Raising a lower bound a few pairs of Majorana operators at a time: one C–O σ bond and one lone pair of ethynol with its C2–O bond stretched to 2.70 Å

Ethynol (C₂H₂O, SMILES C#CO, with its heavy atoms numbered from the left), with its C2–O bond stretched from 1.30 to 2.70 Å. We keep 4 electrons in 3 atom-centred combinations of RHF/6-31G orbitals, and freeze the other 18. They are 1 = pz(O), 2 = sp(C2→O), 3 = p(O→C2).

Let a_p and b_p remove an up and a down electron from orbital p, and E_pq = a_p†a_q + b_p†b_q. Then H = Σ h_pq E_pq + ½ Σ (pq|rs) (E_pq E_rs − δ_qr E_ps) is defined by these rounded integrals, with h_pq = h_qp and (pq|rs) = (qp|rs) = (rs|pq). Any others are set to zero. That can drop small repulsion integrals, apart from their mean field, which we add to h. With that and the rounding, this H is only a model of the active space. Energies are in millihartree.
h11 = −2222, h22 = −1305, h33 = −2206, h23 = −10
(11|11) = 796, (11|22) = 234, (11|33) = 698, (22|22) = 665, (22|33) = 258, (33|33) = 759
(13|13) = 39, (23|23) = 5
(11|23) = −20, (22|23) = −10, (33|23) = −20
(12|13) = −2

Number the spin orbitals so that c_p = a_p and c_(p+3) = b_p. Take the Majorana operators x_j = c_j† + c_j and w_j = c_j† − c_j, the second without its usual factor of i, to keep everything real. They all anticommute, and x_j† = x_j, w_j† = −w_j, x_j² = 1 and w_j² = −1. The occupation of spin orbital j is (1 − x_j w_j)/2. Then H is the average of this sum and its image under the exchange of up and down, j ↔ j + 3:
−4010 + 911.5 x1w1 + 483 x2w2 + 44 x2w3 − 44 w2x3 + 892.5 x3w3 + 117 x1w1x2w2 − 9 x1w1x2w3 + 9 x1w1w2x3 + 329.5 x1w1x3w3 + 199 x1w1x4w4 + 117 x1w1x5w5 − 10 x1w1x5w6 + 10 x1w1w5x6 + 349 x1w1x6w6 − x1w3x4w5 + w1x3x4w5 + 9.75 x1w3x4w6 + x1w3w4x5 − 19.5 x1w3w4x6 − w1x3w4x5 + 9.75 w1x3w4x6 + 126.5 x2w2x3w3 + 166.25 x2w2x5w5 − 5 x2w3x5w5 + 5 w2x3x5w5 + 129 x2w2x6w6 + 1.25 x2w3x5w6 − 2.5 x2w3w5x6 − 10 x2w3x6w6 + 1.25 w2x3w5x6 + 10 w2x3x6w6 + 189.75 x3w3x6w6

E₀ is the lowest energy of this finite-basis H for N↑ = 2 up and N↓ = 2 down electrons. ⟨H⟩ is linear in the moments, the expectation values of products of Majorana operators. As H is real, we can take the state to be real. Then products that are minus their own adjoint have moment zero, and so do those that change N↑ by an odd number. We also average the state over the exchange, so that images have the same moment. Minimizing ⟨H⟩ over all values of the moments that meet a chosen set of necessary conditions is a semidefinite program, and gives a lower bound (the moment or sum-of-squares hierarchy, or bootstrap).

The conditions that we impose are:
- Box bounds: every moment is within ±1.
- The square O†O has ⟨O†O⟩ ≥ 0 for every real combination O of the operators in a chosen basis, so that their moment matrix ⟨A†B⟩ is positive semidefinite. The basis can hold 1 and any product of two Majorana operators. The matrix has two blocks: mixed, for those that change N↑ by one, and same-spin, for the others. A moment enters the program when it first appears in H or in a condition, so a larger basis can bring new unknowns. So we test a candidate on the known part of its matrix, leaving out the operators whose products with it are new moments.
- Sum rules: ⟨(2N↑ − 4)P⟩ = ⟨(2N↓ − 4)P⟩ = 0 for every operator P that the basis can hold, where 2N↑ = 3 − x1w1 − x2w2 − x3w3 and 2N↓ = 3 − x4w4 − x5w5 − x6w6.

This H is small enough to diagonalize, so we do that first. To make a trial state, we take the main kets of the exact lowest state, and optimize and round their amplitudes. This trial state, which we don't normalize, gives an upper bound. Its kets give the occupations of the spin orbitals, whose creators stand in that order.
ψ = 20|101110⟩ + 20|110101⟩ + 5|110110⟩ + 5|101101⟩
Its energy is U ≈ −5103.588. By the gap we mean U minus the lower bound, and by a gain or loss a rise or fall of the lower bound. We also use E₀ to judge our progress and decide when to stop.

We start with these operators in the basis:
Block same-spin: 1
The bound is then −5321.0.

At each step we look for single operators or small groups that would rule out the current minimizer, and shortlist them, mainly by cheap estimates that use ψ. We try each candidate by solving again, and keep the one that raises the bound most per operator. Those that we show or work through are picked afterwards: the winner, and a sample that favours large gains and violations. Choices are made before rounding, and ties or very near ties are broken arbitrarily. Gains, losses and computed bounds follow from the rounded gaps, so a very small gain or loss shows as zero. Moments, matrix entries, weights and other diagnostics are each rounded from unrounded values, so they can disagree in the last digits, or show as zero when small. Numbers are computed in floating point unless they are called proved. Proved bounds are rounded outwards, and the windows between them come from the printed numbers. By the minimizer we mean the optimal moments, taken near their analytic centre if they aren't unique.

Step 1. The gap is 217.4. We try 23 candidates, and show 5.
The off-diagonal moments that lower the minimizer's energy most, relative to ψ, are ⟨x2w3⟩ = −1 (−0.47 in ψ; coefficient 44 in ⟨H⟩, counting every term with this moment), ⟨w2x3⟩ = 1 (0.47 in ψ; coefficient −44 in ⟨H⟩) and ⟨x1w3w4x6⟩ = 1 (0.00 in ψ; coefficient −19.5 in ⟨H⟩).
Gains from some candidates: x1w1, x2w3 and x4w4 → 25.8; x1w1, x3w3 and x4w4 → 15.8; x1w1, x4w4 and x5w6 → 25.8; x2w3 and w5x6 → 5.0; x1x4, x1w4 and w1x4 → 5.2.
A larger group can help where its members can't. So when progress is slow, we may also add many of a block's operators at once, and repeatedly drop those that the certificate needs least. Of the groups along the way that are small enough for one step (never over 14) and keep over 15% of the gain that the pruning starts with, we take the one that gains most per operator. Blocks that lack fewer than four operators are left out. A dash means that the operators added gain too little to be worth pruning, or that pruning left no such group.
block | missing operators | gain from all | group left by pruning | its gain | per operator
same-spin | 30 | 175.9 | x2w2, x5w5, w5w6 | 91.8 | 30.6
mixed | 36 | 217.2 | x2x5, w2w5, x3w5 | 89.6 | 29.9
We keep x2w2, x5w5 and w5w6.

The dual solution is a certificate: it writes ⟨H⟩ as the bound plus nonnegative terms, such as weighted squares. A term's slack is its value in ψ, so the slacks add up to the gap and show where the bound, or ψ, falls short. In a tight certificate, an operator's square can therefore have a large weight only if the operator nearly annihilates ψ. A certificate's split into squares isn't unique, so squares that we quote in different places can come from different splits.

Step 2. The gap is 125.6. We try 23 candidates, and show 10.
Terms with most slack, taking at most one from each block: 28(1 − ⟨x1w1x6w6⟩) has 28; 12(1 + ⟨x1w1x4w4⟩) has 24; 20(1 − ⟨x1w3w4x6⟩) has 20.
(a) The minimizer has ⟨x1w1x4w4⟩ = −1 (1.00 in ψ) and ⟨x1w1⟩ = −1. For O = x1x4 + x1w4 + w1x4,
⟨O†O⟩ = 3 + 4⟨x1w1⟩ + 2⟨x1w1x4w4⟩ = 3.00 − 4.00 − 2.00 = −3.00, against 1.0 in ψ.
Adding x1x4, x1w4 and w1x4 would constrain ⟨x1w1x4w4⟩, whose box-bound term has slack 24. They gain 33.4.
(b) The minimizer has ⟨x1w1x5w5⟩ = 1 (0.00 in ψ), ⟨x1w1x6w6⟩ = 1 (0.00 in ψ) and ⟨x2w2x3w3⟩ = −1. For O = x2w2 + x3w3 − x4w4,
⟨O†O⟩ = 3 + 2⟨x2w2x3w3⟩ − 2⟨x1w1x5w5⟩ − 2⟨x1w1x6w6⟩ = 3.00 − 2.00 − 2.00 − 2.00 = −3.00, against 1.0 in ψ.
Adding x3w3 and x4w4 would constrain ⟨x1w1x6w6⟩ and ⟨x1w1x5w5⟩, whose box-bound terms have slack 28 + 9 = 37. They gain 40.9, and separately they gain 21.0 and 18.4.
Gains from other candidates: x1w1 → 21.0; x1w1, x3w3 and x6w6 → 40.9; x1w1 and x4w4 → 40.9; x1w1 and x6w6 → 40.9; w2x3 → 5.2; x3w3 → 21.0; x3w3 and x6w6 → 40.9; x6w6 → 18.4.
We keep x1w1.

Step 3. The gap is 104.6. We try 23 candidates.
Off the diagonal, the energy is lowered most by ⟨x1w3w4x6⟩ = 1 (0.00 in ψ; coefficient −19.5 in ⟨H⟩), ⟨x1w3x4w6⟩ = −1 (0.00 in ψ; coefficient 9.75 in ⟨H⟩) and ⟨w1x3w4x6⟩ = −1 (0.00 in ψ; coefficient 9.75 in ⟨H⟩).
As a check, we then solve for each operator not yet in block same-spin, with these gains: x1x2 → 0.0; x1w2 → 0.0; x1x3 → 0.0; x1w3 → 0.0; w1x2 → 0.0; w1w2 → 0.0; w1x3 → 0.0; w1w3 → 0.0; x2x3 → 0.1; x2w3 → 5.3; w2x3 → 5.3; w2w3 → 0.1; x3w3 → 0.0; x4w4 → 19.9; x4x5 → 0.0; x4w5 → 0.0; x4x6 → 0.0; x4w6 → 0.0; w4x5 → 0.0; w4w5 → 0.0; w4x6 → 0.0; w4w6 → 0.0; x5x6 → 7.5; x5w6 → 4.8; w5x6 → 6.2; x6w6 → 19.9.
The best of these is also the best of our candidates. We keep x4w4. To see why x4w4 and the constant go together, note that x4w4|101110⟩ = −|101110⟩. So this ket of ψ is annihilated by x4w4 + 1. Its square averages to 0 in ψ, against 1.0 for x4w4 alone. The new certificate has x4w4 in the square of x4w4 + 0.94 x1w1 + 0.61 x5w5 + 1.02 + …, with weight 21.

In tables, O combines the new operators, and perhaps some already in the basis, so that its square has a negative average at the minimizer.

Step 4. The gap is 84.7. We try 22 candidates, and show 9.
The minimizer has ⟨x2w3x5w5⟩ = −1 (0.00 in ψ; coefficient −5 in ⟨H⟩), ⟨x1w1x5w5⟩ = 0.51 (0.00 in ψ) and ⟨x1w1x2w3⟩ = 0.46. For O = x2w3 + x5w5 − 0.7 x1w1,
⟨O†O⟩ = 2.49 + 2⟨x2w3x5w5⟩ − 1.4⟨x1w1x2w3⟩ − 1.4⟨x1w1x5w5⟩ = 2.49 − 2.00 − 0.64 − 0.71 = −0.86, against 1.8 in ψ.
Adding x2w3 would constrain ⟨x2w3x5w5⟩, whose box-bound term has slack 5. It gains 5.4.
Other candidates:
add | O | ⟨O†O⟩ | in ψ | gain
x2w3, w5x6 | x2w3 − w5x6 − 0.8 x1w1 − 0.8 x4w4 | −3.2 | 3.5 | 13.1
w2x3 | w2x3 − x5w5 + 0.7 x1w1 | −0.87 | 1.8 | 5.4
w2x3, x5w6 | w2x3 − x5w6 + 0.8 x1w1 + 0.8 x4w4 | −3.2 | 3.5 | 11.4
w2x3, x5w6, w5x6 | w2x3 + 0.8 x1w1 + 0.8 x4w4 − 0.7 x5w6 + 0.7 w5x6 | −4.3 | 4.7 | 14.1
w2x3, w5x6 | w2x3 + w5x6 + 0.8 x1w1 + 0.8 x4w4 | −3.2 | 3.5 | 8.0
x5x6 | x5w5 + 0.9 x2w2 + 0.3 x5x6 − 0.3 w5w6 | −0.053 | 0.017 | 7.0
x2w5, w3x5, w3x6 | x2w5 + 0.7 w3x5 + 0.7 w3x6 | −0.82 | 3.4 | 1.9
w2w5, w2w6, x3x5 | x3x5 + 0.7 w2w5 + 0.7 w2w6 | −0.82 | 3.4 | 1.9
We keep x5x6.

Step 5. The gap is 77.7. We try 22 candidates, and show 10.
Off the diagonal, the energy is lowered most by ⟨x1w3w4x6⟩ = 1 (0.00 in ψ; coefficient −19.5 in ⟨H⟩), ⟨x1w3x4w6⟩ = −1 (0.00 in ψ; coefficient 9.75 in ⟨H⟩), ⟨w1x3w4x6⟩ = −1 (0.00 in ψ; coefficient 9.75 in ⟨H⟩) and ⟨x2w3x6w6⟩ = 0.69 (0.00 in ψ; coefficient −10 in ⟨H⟩).
The minimizer has ⟨x2w3w5x6⟩ = 1 (−1.00 in ψ; coefficient −2.5 in ⟨H⟩), ⟨w2x3w5x6⟩ = −1 (1.00 in ψ; coefficient 1.25 in ⟨H⟩), ⟨x2w3x5w5⟩ = −1 (0.00 in ψ; coefficient −5 in ⟨H⟩), ⟨x2w2x3w3⟩ = −0.58 and ⟨w2x3x5w5⟩ = 1. For O = x5w5 − w5x6 + 0.9 x2w3 − 0.9 w2x3,
⟨O†O⟩ = 3.62 + 1.8⟨x2w3x5w5⟩ − 1.8⟨w2x3x5w5⟩ − 1.8⟨x2w3w5x6⟩ + 1.8⟨w2x3w5x6⟩ − 1.62⟨x2w2x3w3⟩ = 3.62 − 1.80 − 1.80 − 1.80 − 1.80 + 0.94 = −2.64, against 8.8 in ψ.
Adding x2w3, w2x3 and w5x6 would constrain ⟨x2w3x5w5⟩, ⟨w2x3x5w5⟩, ⟨x2w3w5x6⟩ and ⟨w2x3w5x6⟩, whose box-bound terms have slack 5 + 5 + 5 + 3 = 18. They gain 12.8, and separately they gain 5.2, 5.2 and 5.5.
Other candidates:
add | O | ⟨O†O⟩ | in ψ | gain
x2w3 | x5w5 + 0.7 x2w2 + 0.7 x2w3 | −0.67 | 0.74 | 5.2
x2w3, x5w6 | x2w3 + x5w6 + 0.9 x2w2 + 0.9 x5w5 | −3.4 | 4.2 | 6.1
x2w3, w5x6 | x2w3 − w5x6 + 0.9 x2w2 + 0.9 x5w5 | −3.4 | 4.2 | 11.8
w2x3 | x5w5 + 0.7 x2w2 − 0.7 w2x3 | −0.67 | 0.74 | 5.2
w2x3, x5w6 | w2x3 − x5w6 − 0.9 x2w2 − 0.9 x5w5 | −3.4 | 4.2 | 11.8
w2x3, x5w6, w5x6 | x2w2 − w2x3 + 0.8 x5w5 + 0.7 x5w6 − 0.7 w5x6 | −4.4 | 6.0 | 12.5
w5x6 | x2w2 + 0.7 x5w5 − 0.7 w5x6 | −0.67 | 0.74 | 5.5
x1x4, x1w4, w3w6 | x1x4 + 0.9 w3w6 + 0.5 x1w4 | −0.32 | 1.1 | 1.6
x2w6, w2x5, x3w6 | w2x5 + 0.7 x2w6 + 0.7 x3w6 | −0.82 | 3.4 | 1.9
We keep x2w3 and w5x6.

Step 6. The gap is 65.9. We try 22 candidates, and show 4.
Terms with most slack: 20(1 − ⟨x1w3w4x6⟩) has 20; the square of x1w1 + 0.96 x4w4 − 0.47 x5w5 + 1.11 + … with weight 19 has 14; 10(1 + ⟨x1w3x4w6⟩) has 10.
Gains from some candidates: x1w3, w1x3 and x4w6 → 7.0; x5w6 → 0.7; x1x4, x1w4 and w3w6 → 1.7; x1x4, w3w5 and w3w6 → 1.0.
We again try pruning whole blocks.
block | missing operators | gain from all | group left by pruning | its gain | per operator
same-spin | 22 | 24.4 | x1w3, w1x3, x3w3, x4w6, w4x6, x6w6 | 18.3 | 3.1
mixed | 36 | 65.7 | x1x4, x1w4, x1x6, x1w6, w1x4, w1w4, w3x4, w3w4 | 32.4 | 4.1
We keep x1x4, x1w4, x1x6, x1w6, w1x4, w1w4, w3x4 and w3w4.

Step 7. The gap is 33.5. We try 24 candidates, and show 8.
Terms with most slack: the square of w3w4 + 0.82 w3x4 + 0.72 x1x6 + 0.44 x1w6 with weight 14 has 10; 10(1 + ⟨w1x3w4x6⟩) has 10.
Off the diagonal, the energy is lowered most by ⟨x1w3w4x6⟩ = 0.61 (0.00 in ψ; coefficient −19.5 in ⟨H⟩), ⟨w1x3w4x6⟩ = −1 (0.00 in ψ; coefficient 9.75 in ⟨H⟩), ⟨x2w3w5x6⟩ = 0.60 (−1.00 in ψ; coefficient −2.5 in ⟨H⟩) and ⟨x1w3x4w6⟩ = −0.31 (0.00 in ψ; coefficient 9.75 in ⟨H⟩).
The minimizer has ⟨w1x3x4w5⟩ = −1 (0.00 in ψ; coefficient 1 in ⟨H⟩) and ⟨x1w1⟩ = −0.69. For O = x1w4 − 0.8 w2x6 + 0.6 x1x4,
⟨O†O⟩ = 2 + 1.6⟨w1x3x4w5⟩ + 1.2⟨x1w1⟩ = 2.00 − 1.60 − 0.83 = −0.43, against 0.80 in ψ.
Adding w2x6 would bring in the new moments ⟨x1x3w4w5⟩ and ⟨x1x3w5w6⟩, and constrain ⟨w1x3x4w5⟩, whose box-bound term has slack 1.0. It gains 0.4.
Other candidates:
add | O | ⟨O†O⟩ | in ψ | gain
w2x3 | w2x3 + w5x6 − 0.6 | −0.57 | 3.2 | 0.7
x5w6 | x2w3 + x5w6 + 0.6 | −0.57 | 3.2 | 0.5
x1x5 | w3w4 − 0.8 x1x5 + 0.6 w3x4 | −0.42 | 0.80 | 0.8
x2x6, x2w6, x3x6 | w1w4 − 0.7 x2x6 + 0.7 x3x6 − 0.1 x2w6 | −0.85 | 2.0 | 5.2
w2w6 | x1x4 − 0.8 w2w6 + 0.6 x1w4 | −0.42 | 0.80 | 0.4
x3x6 | w1w4 + 0.8 x3x6 + 0.6 x1w4 | −0.42 | 0.80 | 3.8
w3x6 | x1w4 + 0.6 w3x6 + 0.5 x1x4 + 0.5 w1w4 | −0.054 | 0.36 | 0.1
We keep x3x6. The new certificate has x3x6 in the square of w1w4 + 0.65 x3x6 + 0.5 x1w4 + 0.5 w1x4, with weight 7.5, and its cross terms with x3x6 supply all of the coefficient 9.75 of ⟨w1x3w4x6⟩ in ⟨H⟩.

Step 8. The gap is 29.72. We try 25 candidates, and show 10.
(a) The minimizer has ⟨w2x3w5x6⟩ = −1 (1.00 in ψ; coefficient 1.25 in ⟨H⟩) and ⟨w2x3⟩ = 0.36. For O = w2x3 + w5x6 − 0.6,
⟨O†O⟩ = 2.36 + 2⟨w2x3w5x6⟩ − 2.4⟨w2x3⟩ = 2.36 − 2.00 − 0.86 = −0.50, against 3.2 in ψ.
Adding w2x3 gains 0.82.
(b) The minimizer has ⟨x1w3w4x5⟩ = −1 (0.00 in ψ; coefficient 1 in ⟨H⟩) and ⟨x1w1⟩ = −0.57. For O = x1w4 − 0.9 w3x5 + 0.5 x1x4,
⟨O†O⟩ = 2.06 + 1.8⟨x1w3w4x5⟩ + ⟨x1w1⟩ = 2.06 − 1.80 − 0.57 = −0.31, against 1.1 in ψ.
Adding w3x5 would bring in the new moments ⟨w1w3x4x5⟩ and ⟨x1w3x5w6⟩. It gains 0.35. The new minimizer satisfies this square mainly by moving ⟨x1w3w4x5⟩ from −1 to −0.66.
Gains from other candidates: w1x2, x4w6 and w4x6 → 0.54; x2x6 → 0.97; w2x4 and w2w4 → 1.96; w2w4 → 0.97; w2x6 and w2w6 → 2.00; x3x4 → 4.39; x3x5 → 0.97; x3w5 and w3w5 → 2.00.
We keep x3x4.

Step 9. The gap is 25.33. We try 25 candidates, and show 8.
add | O | ⟨O†O⟩ | in ψ | gain
w2x3 | w2x3 + w5x6 − 0.6 | −0.60 | 3.2 | 0.68
x2x6 | w1w4 − 0.8 x2x6 + 0.6 x1w4 | −0.47 | 0.80 | 0.64
w2x4 | w2x4 − 0.9 x1w6 + 0.4 x3x4 | −0.15 | 1.6 | 0.52
w2w4 | x1x6 − 0.8 w2w4 + 0.7 w3w4 + 0.4 w3x4 | −0.44 | 1.7 | 1.04
w2x6 | x1w4 − 0.8 w2x6 + 0.6 x1x4 | −0.47 | 0.80 | 0.48
w2x6, w2w6 | x1x4 + x1w4 − 0.8 w2x6 − 0.8 w2w6 | −1.6 | 1.3 | 1.17
x3w4 | w3w4 + 0.8 x3x4 + 0.8 w3x4 + 0.7 x3w4 + 0.6 x1x6 | −0.28 | 0.41 | 1.28
x3x5 | w1w4 − 0.8 x3x5 + 0.6 x1w4 | −0.47 | 0.80 | 0.64
We keep x3w4. Note that x3w4|101110⟩ = −x3x4|101110⟩. So this ket of ψ is annihilated by x3w4 + x3x4. Its square averages to 0 in ψ, against 1.0 for x3w4 alone. The new certificate has x3w4 in the square of w3w4 + 0.85 w3x4 + 0.71 x3w4 + 0.69 x3x4 + …, with weight 8.9.

Step 10. The gap is 24.05. We try 29 candidates, and show 6.
Off the diagonal, the energy is lowered most by ⟨x1w3w4x6⟩ = 0.50 (0.00 in ψ; coefficient −19.5 in ⟨H⟩), ⟨x1w3x4w6⟩ = −0.43 (0.00 in ψ; coefficient 9.75 in ⟨H⟩), ⟨x2w3w5x6⟩ = 0.58 (−1.00 in ψ; coefficient −2.5 in ⟨H⟩) and ⟨w1x3w4x6⟩ = −0.26 (0.00 in ψ; coefficient 9.75 in ⟨H⟩).
add | O | ⟨O†O⟩ | in ψ | gain
w2x3 | w2x3 + w5x6 − 0.6 | −0.57 | 3.2 | 0.71
w2x4 | x1w6 − 0.8 w2x4 − 0.7 x3w4 − 0.6 x3x4 | −0.81 | 1.7 | 0.84
x3w6 | x1w4 + 0.9 x3w6 + 0.8 w1x4 + 0.7 x1x4 + 0.7 w1w4 | −1.0 | 1.0 | 5.87
x3w6, w3x6 | x3w6 + w3x6 + 0.9 x1w4 + 0.9 w1x4 + 0.8 x1x4 | −2.2 | 1.2 | 6.40
w3w5 | x1x4 − 0.8 w3w5 + 0.6 x1w4 | −0.42 | 0.80 | 0.43
w3x6 | w1x4 + 0.9 w3x6 + 0.8 x1w4 + 0.7 x1x4 + 0.7 w1w4 | −1.0 | 1.0 | 5.87
We keep x3w6. The new certificate has x3w6 in the square of w1x4 + w1w4 + 0.81 x1x4 + 0.18 x3w6 + …, with weight 27, and its cross terms with x3w6 supply −10 of the coefficient −19.5 of ⟨x1w3w4x6⟩ in ⟨H⟩.

Step 11. The gap is 18.18. We try 26 candidates, and show 8.
Terms with most slack: the square of x5w5 + 0.88 x2w2 − 0.44 w5w6 + 0.5 + … with weight 8.0 has 3.9; the square of w3x4 + w3w4 + 0.81 x3x4 + 0.81 x3w4 + … with weight 16 has 2.9; 1.3(1 + ⟨x2w3x5w6⟩) has 2.5.
add | O | ⟨O†O⟩ | in ψ | gain
w2x3 | w2x3 + w5x6 − 0.7 | −0.72 | 3.2 | 0.62
w1x5 | x3w4 − 0.8 w1x5 + 0.6 x3x4 | −0.62 | 0.80 | 0.56
w1x6 | x1x6 + w1x6 + 0.9 x3w4 + 0.9 w3w4 + 0.8 x3x4 + 0.8 w3x4 | −0.55 | 0.020 | 1.20
x2x6 | w1w4 − 0.8 x2x6 + 0.6 x1w4 | −0.62 | 0.80 | 0.68
w2x4, w2w4 | w2w4 − 0.8 x1x6 + 0.6 w2x4 | −0.62 | 0.80 | 1.40
w2x6 | x1w4 − 0.8 w2x6 + 0.6 x1x4 | −0.62 | 0.80 | 0.62
w2w6 | x1x4 − 0.8 w2w6 + 0.6 x1w4 | −0.62 | 0.80 | 0.62
x3x5 | w1w4 − 0.8 x3x5 + 0.6 x1w4 | −0.62 | 0.80 | 0.67
We keep w1x6.

Step 12. The gap is 16.98. We try 26 candidates, and show 8.
Off the diagonal, the energy is lowered most by ⟨x2w3w5x6⟩ = 0.56 (−1.00 in ψ; coefficient −2.5 in ⟨H⟩), ⟨x1w3x4w6⟩ = −0.36 (0.00 in ψ; coefficient 9.75 in ⟨H⟩) and ⟨x2w3x5w6⟩ = −1 (1.00 in ψ; coefficient 1.25 in ⟨H⟩).
add | O | ⟨O†O⟩ | in ψ | gain
w2x3 | w2x3 + w5x6 − 0.7 | −0.74 | 3.2 | 0.60
x1x5 | w3w4 − 0.7 x1x5 + 0.7 w3x4 | −0.66 | 0.58 | 0.57
x1w5 | w3x4 − 0.7 x1w5 + 0.7 w3w4 | −0.66 | 0.58 | 0.70
w1x5 | x3w4 − 0.7 w1x5 + 0.7 x3x4 | −0.66 | 0.58 | 0.57
x2x6 | w1w4 + 0.7 x1w4 − 0.7 x2x6 | −0.66 | 0.58 | 0.68
x3w5 | w1x4 + 0.7 x1x4 − 0.7 x3w5 | −0.66 | 0.58 | 0.66
w3x6 | x1w4 + w1x4 + 0.9 x1x4 + 0.9 w1w4 + 0.7 x3w6 + 0.7 w3x6 | −0.35 | 0.16 | 1.63
w3w6 | x1x4 + 0.6 w3w6 + 0.5 x1w4 + 0.5 w1x4 + 0.4 x3x6 | −0.14 | 0.10 | 0.62
We keep w3x6.

Step 13. The gap is 15.35. We try 24 candidates, and show 5.
Gains from some candidates: w2x3 → 0.59; w1x5 → 0.62; x2x6 → 0.73; w2w4 → 0.60; x3x5 → 0.73.
We again try pruning whole blocks.
block | missing operators | gain from all | group left by pruning | its gain | per operator
same-spin | 22 | 5.55 | x1w2, w1x2, x4w6, w4x6 | 1.90 | 0.48
mixed | 22 | 15.14 | x2x5, x2w5, x2w6, w2x5, w2w5, x3w5, w3w5, w3w6 | 11.46 | 1.43
We keep x2x5, x2w5, x2w6, w2x5, w2w5, x3w5, w3w5 and w3w6.

Step 14, showing only what we keep:
step | gap | add | O | ⟨O†O⟩ | in ψ | gain
14 | 3.89 | w2w6 | x2w5 + w2x5 + 0.5 w2w6 + 0.5 w3w5 | −0.26 | 0.24 | 2.53

With 31 operators added, the bound is −5104.946 and the gap is 1.358. We stop here to keep the program small.

Gains from completing one block: same-spin → 1.052; mixed → 1.144.
Putting every allowed operator into the basis would leave a gap of 0.214.

For a proof in whole numbers, we take the conditions that we chose, and leave out operators or split blocks wherever that loses little. We then search for whole numbers near their sum-of-squares certificate for 20⟨H⟩, by lattice reduction and simulated annealing. Each Gram matrix Z below is given by its lower triangle. It is positive semidefinite, since in Gaussian elimination no pivot is negative, and a zero pivot has only zeros beside it, and so Σ Z_AB ⟨A†B⟩ ≥ 0.

w2w5: 1227
x2x5: 1137 1074
x2w5: 454 319 912
w2x5: 198 85 835 826
x1x4: 0 0 −45 −47 296
x1w4: 1 0 −7 0 276 268
w1x4: −21 −21 0 7 269 259 266
w1w4: 0 0 27 38 251 252 257 259
w3w6: 48 14 35 0 84 51 34 0 192
x3w6: 52 18 54 17 86 55 42 10 176 165
x3w5: 425 387 148 50 8 0 −10 −11 60 58 161
x3x6: 13 0 −75 −101 90 56 40 7 162 147 43 151
w3x6: −135 −154 8 24 85 63 48 21 148 135 −14 125 148
w3w5: 227 173 300 252 −1 3 −2 0 61 62 89 20 31 120
w2w6: −84 −108 177 199 −9 −2 0 0 22 24 −29 −6 42 48 69
x2w6: 210 198 31 −15 8 0 −10 −14 40 35 78 35 0 32 −21 49
Pivots: 1227, 20, 237, 9.3, 285, 4.1, 11, 0.17, 4.5, 0.69, 1.8, 0.09, 0.26, 0.18, 0.08, 0.01

w3x4: 203
w3w4: 203 203
x3x4: 202 202 202
x3w4: 202 202 202 202
x1x6: 90 90 90 90 41
w1x6: 90 90 90 90 41 41
x1w6: 13 13 13 13 6 6 1
Pivots: 203, 0, 1.0, 0, 0.90, 0, 0.12

Sum rules: (2N↑ − 4)(−9070 − 3200 x1w1 + 860 x2w2 − 214 x2x3 + 180 x2w3 − 180 w2x3 − 3390 x3w3 − 2960 x4w4 + 620 x5w5 + 200 x5w6 − 200 w5x6 − 3200 x6w6)
Subtract the averages of all these from 20⟨H⟩. For example, these coefficients of 20⟨H⟩ split as follows:
⟨x2w3⟩: 880 = 1474 (mixed) − 594 (sum rules)
⟨w2x3⟩: −880 = −1046 (mixed) + 166 (sum rules)
⟨x1w1x2w3⟩: −180 = −180 (sum rules)
⟨x1w1w2x3⟩: 180 = 180 (sum rules)
⟨x1w1x5w6⟩: −200 = −200 (sum rules)
⟨x1w1w5x6⟩: 200 = 200 (sum rules)
⟨x2w3x5w6⟩: 25 = 28 (mixed) − 3 (remainder)
⟨x2w3w5x6⟩: −50 = −50 (mixed)
⟨w2x3w5x6⟩: 25 = 26 (mixed) − 1 (remainder)
The remainder is −102076 + ⟨x1w3x4w6⟩ − 20⟨w1x3w4x5⟩ + ⟨w1x3w4x6⟩ + ⟨x2w2x5w5⟩ − 3⟨x2w3x5w6⟩ − ⟨w2x3w5x6⟩ + ⟨x3w3x6w6⟩, which by the box bounds is at least −102104.
So E₀ ≥ −102104/20. The computed bound was −5104.946, so this shorter proof gives up 0.254.

With the trial state, we have proved −5105.200 ≤ E₀ ≤ −5103.588, a window of 1.612. Our earlier diagonalization gave E₀ ≈ −5103.802, so the lower bound is off by 1.398 and the upper by 0.214.